Ising model on the Kekulé-distorted honeycomb lattice, with J₁, J₂, J₃ and h

The infinite Kekulé-distorted honeycomb lattice has sites (0,−2), (2,−2), (−2,0), (2,0), (−2,2), (0,2), repeated with periods (7,0) and (0,7), with metric R² = x² + xy + y². Each site has a spin σ = ±1, and H = Σ J σᵢσⱼ − Σ h σᵢ, counting each pair once, with couplings labelled by symmetry class.

class | R² | example | pairs per site
1 | 4 | (2,0) to (0,2) | 1
2 | 9 | (2,0) to (5,0) | 1/2
3 | 12 | (−2,0) to (0,2) | 1

Bound the ground-state energy per site, E₀, for (J₁, J₂, J₃, h) = (−5, −2, 4, 2), (5, −1, 1, 1), (−10, 5, 1, 1) and (−5, −1, 1, 1).

With spatial averages M = ⟨σ⟩ and C = ⟨σᵢσⱼ⟩, the energy per site is E = J₁C₁ + (1/2)J₂C₂ + J₃C₃ − hM. An inequality that holds in every state of a small cluster can be averaged over all the cluster's symmetry images. That makes it a linear constraint on these moments in any configuration, periodic or not. Below, a, b, c, … are the values on a cluster's sites, in order, and brackets give the classes of their pairs. Each step adds a constraint that the last optimum violates, and minimizes E again. The steps were picked from a wider search, with the final certificate known.

For (−5, −2, 4, 2), E = −2M − 5C₁ − C₂ + 4C₃. Term by term, E ≥ −12 at the moments (M, C₁, C₂, C₃) = (1, 1, 1, −1).
On the pair a (−2,0), b (0,2) [in class 3], L₁ = ⟨(1−a)(1−b)⟩ = 1 − 2M + C₃ ≥ 0. It was −2 at the last optimum; now linear programming gives E ≥ −10 at (0, 1, 1, −1).
On the triangle a (2,0), b (−2,2), c (0,2) [ac, bc in class 1; ab in 3], ⟨(a+b−c)²⟩ = 3 − 4C₁ + 2C₃ ≥ 1, as the sum is odd, so L₂ = 1 − 2C₁ + C₃ ≥ 0. It was −2; now E ≥ −5 at (0, 0, 1, −1).
On (2,−2), (−2,0), (0,2) [all pairs in class 3], (a+b+c)² ≥ 1 gives L₃ = 1 + 3C₃ ≥ 0. It was −2; now E ≥ −14/3 at (1/3, 1/3, 1, −1/3).
The certificate is E + 14/3 = L₁ + (5/2)L₂ + (1/6)L₃ + (1 − C₂), in which no term is negative. From above, a search of periodic cells suggests σ = −1 only where y ≡ 2, 5 mod 14 (12-site cell). Per cell 4 of 12, 0 of 6 and 8 of 12 pairs are antiparallel, which matches the optimum, so E₀ = −14/3.
Relative to the ordering energy (a uniformly random configuration’s energy minus this one’s), 14/3, the gap went 157%, 114%, 7.1%, 0, and dropping one constraint reopens it to 29% (L₁), 71% (L₂) or 7.1% (L₃). As M = 1/3 − (1/2)L₁ + (1/6)L₃, any configuration within ε of E₀ has 1/3 − (1/2)ε ≤ M ≤ 1/3 + ε.

For (5, −1, 1, 1), E = −M + 5C₁ − (1/2)C₂ + C₃. With L₁ to L₃, E ≥ −37/6 at (1/3, −1, 1, −1/3).
On (2,0), (0,2) [in class 1], L₄ = ⟨(1−a)(1−b)⟩ = 1 − 2M + C₁ ≥ 0. It was −2/3; now E ≥ −35/6 at (0, −1, 1, −1/3).
On the sites of L₂, (a+b+c)² ≥ 1 gives L₅ = 1 + 2C₁ + C₃ ≥ 0. It was −4/3; now E ≥ −9/2 at (0, −1, 1, 1).
On a (5,2), b (2,5), c (0,5), d (0,2), e (2,0), f (5,0) [bc, de, fa in 1; ab, cd, ef in 2], one of a = b, b ≠ c, c = d, d ≠ e, e = f, f ≠ a must fail. Their failure rates obey 3(1 − C₂)/2 + 3(1 + C₁)/2 ≥ 1, or L₆ = 4 + 3C₁ − 3C₂ ≥ 0. It was −2; now E ≥ −25/6 at (0, −1, 1/3, 1).
The certificate is E + 25/6 = (1/2)L₄ + L₅ + (1/6)L₆ + 2(1 + C₁). Take σ = −1 only where 2x + y ≡ 2, 5, 10, 11 mod 14 (12-site cell). Per cell 12 of 12, 2 of 6 and 0 of 12 pairs are antiparallel, which matches the optimum, so E₀ = −25/6.
Relative to the ordering energy, 25/6, the gap went 48%, 40%, 8.0%, 0, and dropping one constraint reopens it to 24% (L₄), 32% (L₅) or 8.0% (L₆). For general couplings the multipliers are h/2 on L₄, J₃ on L₅, −J₂/6 on L₆ and (2J₁ + J₂ − 4J₃ − h)/2 on (1 + C₁). Varying J₂ alone, the proof holds for −5 ≤ J₂ ≤ 0. Below −5 the structure is beaten by σ = −1 only where x ≡ 0 mod 7 (6-site cell), with moments (1/3, −1/3, 1, −1/3). Above 0 it is beaten by σ = −1 only where x − y ≡ 2, 3 mod 7 (6-site cell), with moments (0, −1, −1, 1).

For (−10, 5, 1, 1), E = −M − 10C₁ + (5/2)C₂ + C₃. With L₁ to L₆, E ≥ −25/2 at (1, 1, −1, 1).
On (2,0), (5,0) [in class 2], L₇ = ⟨(1−a)(1−b)⟩ = 1 − 2M + C₂ ≥ 0. It was −2; now E ≥ −23/2 at (0, 1, −1, 1).
On a (5,2), b (5,0), c (2,0), d (0,2), e (0,5), f (2,5) [ab, cd, ef in 1; bc, de, fa in 2], one of a = b, b ≠ c, c = d, d ≠ e, e = f, f ≠ a must fail. Their failure rates obey 3(1 − C₁)/2 + 3(1 + C₂)/2 ≥ 1, or L₈ = 4 − 3C₁ + 3C₂ ≥ 0. It was −2; now E ≥ −61/6 at (1/3, 1, −1/3, 1).
The certificate is E + 61/6 = L₂ + (1/2)L₇ + (2/3)L₈ + 6(1 − C₁). Take σ = −1 only where x − y ≡ 2, 4, 17, 19 mod 21 (18-site cell). Per cell 0 of 18, 6 of 9 and 0 of 18 pairs are antiparallel, which matches the optimum, so E₀ = −61/6.
Relative to the ordering energy, 61/6, the gap went 23%, 13%, 0, and dropping one constraint reopens it to 13% (L₂), 6.6% (L₇) or 13% (L₈). For general couplings the multipliers are J₃ on L₂, h/2 on L₇, (J₂ − h)/6 on L₈ and (h − 2J₁ − J₂ − 4J₃)/2 on (1 − C₁). Varying J₂ alone, the proof holds for 1 ≤ J₂ ≤ 17. Below 1 the structure is beaten by σ = +1 everywhere, with moments (1, 1, 1, 1). Above 17 it is beaten by σ = −1 only where 2x − y ≡ 1, 4, 5 mod 7 (6-site cell), with moments (0, 1/3, −1, −1/3).

For (−5, −1, 1, 1), E = −M − 5C₁ − (1/2)C₂ + C₃. With L₁ to L₈, E ≥ −11/2 at (1, 1, 1, 1).
The certificate is E + 11/2 = (1/2)L₁ + (1/2)L₂ + 4(1 − C₁) + (1/2)(1 − C₂). Take σ = +1 everywhere. Per cell 0 of 6, 0 of 3 and 0 of 6 pairs are antiparallel, which matches the optimum, so E₀ = −11/2.
Relative to the ordering energy, 11/2, dropping one constraint reopens the gap to 12% (L₂). Dropping just L₁ costs nothing. As C₃ = 1 + L₂ − 2(1 − C₁), and C₃ ≤ 1 always, any configuration within ε of E₀ has 1 − (1/2)ε ≤ C₃ ≤ 1.

The searches whose results were kept took 0.2 s.